Grand potential of free fermions on the NbO net with two types of bond at T = 1

The infinite NbO net has sites A, B and C in each cell (r₁,r₂,r₃). With a bare letter meaning cell 0, the bonds of type 1 are the translates of A–B, A–B(−1,−1,0), A–C, A–C(−1,0,−1) and B–C(0,1,0); those of type 2 are the translates of B–C(0,0,−1). Spinless fermions hop with the one-particle matrix h, whose elements are −2 on type 1 and −1 on type 2, with site energies −1 measured from the chemical potential. With Boltzmann's constant 1, bound W = −1/2 − T ln 2 − Ω, where Ω is the grand potential per site.

Bounds are rounded outwards (lower ones down, upper ones up), and the gaps between them come from the printed numbers.

Over h's eigenvalues ε, Ω = ⟨ε⟩/2 − T⟨ln 2cosh(ε/2T)⟩. So W is the mean of g(x) = ln cosh((1/2)√x) over the spectrum of x = h². As a sum of T ln(1 + x/ν²) over Matsubara frequencies ν, g has derivatives of alternating sign. The largest absolute row sum of h is 9, so x ≤ 81.

Summing the squares in a row of hᵏ gives the diagonal of h²ᵏ.
At A, h²: 4×2² + 1² = 17; h⁴: 17² + 12×4² + 4×2² = 497; h⁶: 4×56² + 49² + 16×12² + 12×8² + 4×6² + 8×4² = 18289; h⁸: 497² + 4×208² + 4×176² + 4×172² + 4×118² + 8×48² + 8×40² + 26×32² + 16×16² + 16×8² + 4×4² = 781041.
At B and C, h²: 3×2² + 2×1² = 14; h⁴: 14² + 11×4² + 5×2² = 392; h⁶: 2×56² + 50² + 40² + 28² + 16×12² + 10×8² + 4×6² + 9×4² + 2² = 14392; h⁸: 392² + 2×208² + 184² + 6×176² + 2×160² + 2×118² + 104² + 2×80² + 2×52² + 8×48² + 4×40² + 18×32² + 4×20² + 29×16² + 9×8² + 4×4² = 620904.

For k = 0, 1, …, the moments mₖ = ⟨xᵏ⟩ begin 1, 15, 427, 15691, 674283, 32230315, 1659674027, 90094454059. The means of (81 − x)xᵏ begin 66, 788, 18896, 596688, 22386608, 950981488.

A Gauss, Radau or Lobatto rule replaces the spectrum by a few weighted nodes with the same moments up to order K, fixing none, one or both ends of x's range as nodes. The others are the roots of a polynomial that is orthogonal under the weight which vanishes at those ends. The rule integrates a Hermite interpolant of g, whose remainder has one sign, so rules with a node at 0 give lower bounds and the others upper bounds.
K = 1: Lobatto gives (22/27) g(0) + (5/27) g(81), so W ≥ 0.704.
   Gauss gives g(15), so W ≤ 1.264.
K = 2: Radau gives (202/427) g(0) + (225/427) g(427/15), so W ≥ 1.042.
   Radau gives 0.9557 g(394/33) + (101/2279) g(81) ≈ 1.0184 + 0.1687, so W ≤ 1.188.
K = 3: Lobatto gives 0.4091 g(0) + 0.5763 g(4724/197) + 0.01457 g(81) ≈ 0 + 1.016 + 0.055, so W ≥ 1.071.
   Gauss, from the roots of 101x² − 4643x + 26518, gives 0.7449 g(6.683) + 0.2551 g(39.29) ≈ 0.501 + 0.623, so W ≤ 1.124.
K = 4: Radau, from the roots of 13259x² − 853547x + 10427840, gives 0.3151 g(0) + 0.5654 g(16.39) + 0.1195 g(47.98) ≈ 0 + 0.762 + 0.331, so W ≥ 1.093.
   Radau, from the roots of 39137x² − 1530710x + 7070708, gives 0.6701 g(5.351) + 0.3240 g(33.76) + 0.005874 g(81) ≈ 0.374 + 0.718 + 0.022, so W ≤ 1.114.
K = 5: Lobatto, from the roots of x² − 56.26762x + 592.0621, gives 0.284280 g(0) + 0.5432538 g(14.0112) + 0.1698709 g(42.2565) + 0.002595576 g(81) ≈ 0 + 0.6529 + 0.4346 + 0.0099, so W ≥ 1.0974.
   Gauss, from the roots of 821557x³ − 67582473x² + 1321656876x − 3858188056, gives 0.541427 g(3.52856) + 0.397039 g(24.5743) + 0.061534 g(54.159) ≈ 0.21023 + 0.71169 + 0.18381, so W ≤ 1.1058.

Gaps are relative to the last row's midpoint, W ≈ 1.10, and some odd K are skipped.
K | W ≥ | W ≤ | gap/W
6 | 1.1008 | 1.1043 | 0.32%
7 | 1.1014 | 1.1030 | 0.15%
8 | 1.10202 | 1.10265 | 0.057%
10 | 1.10223 | 1.10236 | 0.012%
12 | 1.102282 | 1.102306 | 0.0022%
14 | 1.1022903 | 1.1022949 | 0.00042%
These rules and 14 exact moments took 0.3 s. The high-temperature series begins 15/8 − 427/192 + 15691/2880 − 3820937/215040 ≈ −12.67, with growing terms. Over a range of T, K = 8 gives:
T | W ≥ | W ≤
4 | 0.438444 | 0.438445
2 | 0.756990 | 0.756994
1 | 1.10202 | 1.10265
1/2 | 1.354 | 1.365
1/4 | 1.494 | 1.526

Now reverse the hopping's sign on the bond A–B and its translates.
At A, h²: 4×2² + 1² = 17; h⁴: 17² + 12×4² + 4×2² = 497; h⁶: 4×56² + 49² + 8×12² + 12×8² + 4×6² + 16×4² = 17265.
At B and C, h²: 3×2² + 2×1² = 14; h⁴: 14² + 11×4² + 5×2² = 392; h⁶: 2×56² + 50² + 40² + 28² + 8×12² + 10×8² + 4×6² + 17×4² + 2² = 13368.
The moments become 1, 15, 427, 14667, 559595, 22891435, …, first differing at m₃. With the same K for both models, it takes K = 5 to prove that this raises Ω, by W ≤ 1.0922 against the old bound, W ≥ 1.0974.